A strict-correlation bound on the ground state of four electrons hopping on 5 sites of a triangular lattice

A finite lattice model has four spin-½ electrons, at most two per site. Along two unit vectors at 60°, the sites are A (1,0), B (0,1), C (1,1), D (0,2), E (0,3):

   A
  B C
   D
    E

The softened Coulomb pair energy 120/(r + 2) is rounded to w = 40, 32, 30, 26 at squared distances r² = 1, 3, 4, 7. A pair on one site has w = 60. An attraction −w to B (−60 on the site itself) gives the rounded site energies v = A −40, B −60, C −40, D −40, E −30. With n_i counting the particles on site i, the Hamiltonian is Ĥ = T + Σ v_i n_i + W, where W is the total repulsion and T hops with amplitude −t = −10 along the bonds AB, AC, BC, BD, CD, DE. E₀ is its lowest eigenvalue.

Bounds are rounded outwards (lower ones down, upper ones up). Gaps come from the printed numbers.

The pair energies are
   A  B  C  D  E
A 60 40 40 32 26
B    60 40 40 30
C       60 40 32
D          60 40
E             60

Upper bounds. Without hopping, the best configuration (list of occupied sites) is ABBE, with repulsion 40 + 40 + 26 + 60 + 30 + 30 = 226 and site energy −190, so E₀ ≤ 36. A trial vector from diagonalizing 100 states of least |S_z| gives E₀ ≤ −8.47, with ⟨n⟩ = A 0.88, B 0.97, C 0.39, D 0.76, E 1.00. Gaps are relative to the 44.47 that hopping gains.

Lower bounds. For any potential u, Ĥ = (T + Σ (v_i + u_i) n_i) + (W − Σ u_i n_i). The first part describes free fermions, and is at least the sum of its lowest filled levels, which are rounded down here. The second is classical, and is at least its minimum over the 45 configurations.
1. Take u = 0. The filled levels sum to −2·74.78 − 2·44.49 = −238.54. The classical minimum is 208, at ABCE (tied with ABDE). So E₀ ≥ −30.54 (gap 50%).
2. Take u = −v, which leaves bare hopping. The filled levels sum to −2·26.42 − 2·7.24 = −67.32. The classical minimum is 226 − 190 = 36, at ABBE. So E₀ ≥ −31.32 (gap 51%).
3. Take the mean field of the trial occupations, Σ_{j≠i} w_ij ⟨n_j⟩ + 30⟨n_i⟩, rounded and shifted: u = (6, 15, 23, 20, 0). The filled levels sum to −2·59.49 − 2·35.78 = −190.54. The classical minimum is 210 − 49 = 161, at ACDE. So E₀ ≥ −29.54 (gap 47%).
4. Maximize over u, which is Kohn–Sham theory with the strictly correlated functional, and round: u = (3, 16, 17, 17, 0). The filled levels sum to −2·60.71 − 2·37.08 = −195.58. The classical minimum is 208 − 36 = 172, at ABCE (tied with ABDE and BCDE). So E₀ ≥ −23.58 (gap 34%).

Before u is rounded, mixtures of the free ground states and of the classical minima share one density, A 0.96, B 1.00, C 0.32, D 0.72, E 1.00 (uncertified). The determinant of the filled levels is itself a trial state, with energy at most −3.0. The gap of 15.11 has two sources: the trial vector lies 4.04 above step 4's sum of levels and 11.07 above its classical minimum. Eight of the vector's likeliest configurations are
configuration | repulsion W | Σu | W − Σu above its minimum | probability
ABDE | 40 + 32 + 26 + 40 + 30 + 40 = 208 | 36 | 0 | 0.260
ABCE | 40 + 40 + 26 + 40 + 30 + 32 = 208 | 36 | 0 | 0.102
ABBE | 40 + 40 + 26 + 60 + 30 + 30 = 226 | 35 | 19 | 0.083
ACDE | 40 + 32 + 26 + 40 + 32 + 40 = 210 | 37 | 1 | 0.077
BCDE | 40 + 40 + 30 + 40 + 32 + 40 = 222 | 50 | 0 | 0.072
BBDE | 60 + 40 + 30 + 40 + 30 + 40 = 240 | 49 | 19 | 0.061
ABEE | 40 + 26 + 26 + 30 + 30 + 60 = 212 | 19 | 21 | 0.046
AADE | 60 + 32 + 26 + 32 + 26 + 40 = 216 | 23 | 21 | 0.041

Changing the hopping, with u optimized anew and each gap relative to that hopping's gain:
t | E₀ ≥, with u = 0 | E₀ ≥, best u | E₀ ≤ | gap
1 | 5.1 | 31.84 | 34.20 | 131%
2 | 2.1 | 25.69 | 31.05 | 108%
8 | −19.7 | −11.22 | 3.18 | 44%
10 | −30.6 | −23.58 | −8.47 | 34%
20 | −93.2 | −88.04 | −71.71 | 15%
80 | −493.8 | −489.63 | −471.92 | 3.5%